Is there a complete gap above band 1 of a hexagonal lattice with plane group p3?

An atom in the infinite continuum has H = −∇² + V with

V = −0.6 [cos x + cos y + cos(x − y)] − 0.6 [sin x − sin y − sin(x − y)] − 0.3 [sin(2x − y) − sin(x − 2y) − sin(x + y)].

The coordinates are the phases bᵢ·r of the cell's reciprocal basis, so ∇² = ∂x² + ∂x∂y + ∂y², with energies in units of ħ²b₁²/2m. Reciprocal vectors G = (h, j) have integer entries, and |G|² = h² + hj + j². Bound Δ = min E₂(k) − max E₁(k), over the whole Brillouin zone of the primitive cell.

Bounds are rounded outwards (lower ones down, upper ones up), and squared distances are rounded up. Percentages and bounds on Δ come from the printed numbers, unless marked “before rounding” or “by slope”.

Term by term V ≥ −(0.6×3 + 0.6×3 + 0.3×3) = −4.5, and subdividing the cell proves V ≥ v = −1.81. Treated as separate oscillators (uncertified), the wells give Δ ≈ 0.61.

well at (in units of π) | per primitive cell | V | curvatures κ | quanta √(2κ) | lowest level
(0, 0) | 1 | −1.80 | 0.900, 0.900 | 1.34, 1.34 | −0.46
(2/3, 4/3) | 1 | −0.66 | 0.329, 0.329 | 0.811, 0.811 | 0.15

Symmetry and time reversal leave 1/6 of the zone, a triangle with corners Γ = (0, 0), K′ = (2/3, −1/3) and K = (1/3, 1/3), where |k|² ≤ 1/3. Plane waves up to a cutoff give upper bounds. On the rest H(k) ≥ d(G) = (|G| − |k|max)² − 1.81. If every d exceeds 0.4, subtracting Σ V|G⟩⟨G|V/(d − 0.4) over them (Schur) gives a lower matrix, whose levels below 0.4 are lower bounds at every k. Where a coarse search puts the edges, the two matrices give:

G² up to | waves | least d | E₁ at K′ | E₂ at K′
3 | 13 | (√4 − 0.577)² − 1.81 ≈ 0.2 | ≤ −0.570, no lower bound | ≤ −0.028, no lower bound
4 | 19 | (√7 − 0.577)² − 1.81 ≈ 2.5 | [−0.645, −0.613] | [−0.101, −0.071]
13 | 55 | (√16 − 0.577)² − 1.81 ≈ 9.9 | [−0.624928, −0.624909] | [−0.081843, −0.081826]

With 55 waves, the symmetry points and corners show that Δ ≤ −0.081 + 0.625 = 0.544:

k | levels for V = 0 | E₁ | E₂
Γ | 0, 1 (×6) | [−0.674, −0.673] | [0.256, 0.257]
M = (1/2, 0) | 1/4 (×2) | [−0.632, −0.631] | [−0.066, −0.065]
K′ | 1/3 (×3) | [−0.625, −0.624] | [−0.082, −0.081]

In between, use that H(k) − |k|² is affine in k. Cut the domain into six cells and freeze the lowest state of each centre. Its energy is at least E₁ and convex in k, so the corners prove E₁ ≤ −0.586:

corners | top Ritz value there
Γ, (1/3, −1/6), (1/6, 1/6) | −0.653, −0.627, −0.627
(1/6, 1/6), (1/3, −1/6), (1/3, 1/12) | −0.635, −0.625, −0.627
(1/6, 1/6), (1/3, 1/12), K | −0.629, −0.628, −0.586
(1/3, −1/6), (1/2, 0), (1/3, 1/12) | −0.619, −0.608, −0.629
(1/3, −1/6), K′, (1/2, 0) | −0.614, −0.592, −0.603
(1/3, 1/12), (1/2, 0), K | −0.625, −0.615, −0.592

For E₂, cut the domain afresh, and in each cell add to the lower matrix a large multiple of the projector on the centre's lowest state. That has rank one, so the least eigenvalue μ is still at most E₂. For any point c, μ − |k − c|² is concave in k, so its least value at the corners bounds the whole cell. With rounded entries this gives E₂ ≥ −0.109:

corners | μ there | c | squared distance to c | least difference
Γ, (1/3, −1/6), (1/6, 1/6) | 0.255, 0.001, 0.003 | (0.25, 0) | 0.063, 0.021, 0.021 | −0.020
(1/6, 1/6), (1/3, −1/6), (1/3, 1/12) | 0.009, 0.008, −0.047 | (0.33, 0.07) | 0.021, 0.056, 0.001 | −0.048
(1/6, 1/6), (1/3, 1/12), K | −0.002, −0.043, −0.100 | (0.33, 0.32) | 0.076, 0.056, 0.001 | −0.101
(1/3, −1/6), (1/2, 0), (1/3, 1/12) | 0.005, −0.082, −0.042 | (1/2, 0) | 0.084, 0, 0.021 | −0.082
(1/3, −1/6), K′, (1/2, 0) | −0.008, −0.097, −0.072 | (0.61, −0.22) | 0.065, 0.010, 0.037 | −0.109
(1/3, 1/12), (1/2, 0), K | −0.049, −0.069, −0.095 | (0.39, 0.22) | 0.030, 0.037, 0.010 | −0.106

Conversely, E₁ ≥ −0.624928 at K and E₂ ≤ −0.081826 there too, so Δ ≤ 0.543102. The slack is the distance to that, as a share of its size. Now bisect the worst cell repeatedly, each half keeping its parent's bound if that is better. Here the corner values and distances aren't rounded. For comparison, the last column uses only that √(E + 1.81) has slope at most 1 in k, with at least as many cells.

cells | max E₁ ≤ | min E₂ ≥ | Δ ≥ | slack | time | Δ ≥, by slope
1 + 1 | −0.511 | −0.213 | 0.298 | 45% | 6 ms | −0.988
6 + 6 | −0.586 | −0.108 | 0.478 | 12% | 50 ms | −0.274
24 + 24 | −0.6209 | −0.0825 | 0.5384 | 0.87% | 0.2 s | 0.140
100 + 100 | −0.624865 | −0.081843 | 0.543022 | 0.015% | 1.1 s | 0.352

So 0.543022 ≤ Δ ≤ 0.543102, and the gap is complete. Before rounding, the cutoff's uncertainty in the two levels behind the upper bound makes up 43% of this interval. Discarding the cells whose bounds rule them out puts the maximum within 0.14 of K and the minimum within 0.0091 of K, up to symmetry. The oscillator estimate is about 1.1 times the gap.

The same proof at other depths gives:

V scaled by | max E₁ | min E₂ | Δ
0.25 | [0.151, 0.152] | [0.262, 0.263] | [0.110, 0.112]
0.5 | [−0.080, −0.078] | [0.165, 0.167] | [0.243, 0.247]
0.75 | [−0.342, −0.339] | [0.049, 0.051] | [0.388, 0.393]
1 | [−0.624928, −0.624865] | [−0.081843, −0.081826] | [0.543022, 0.543102]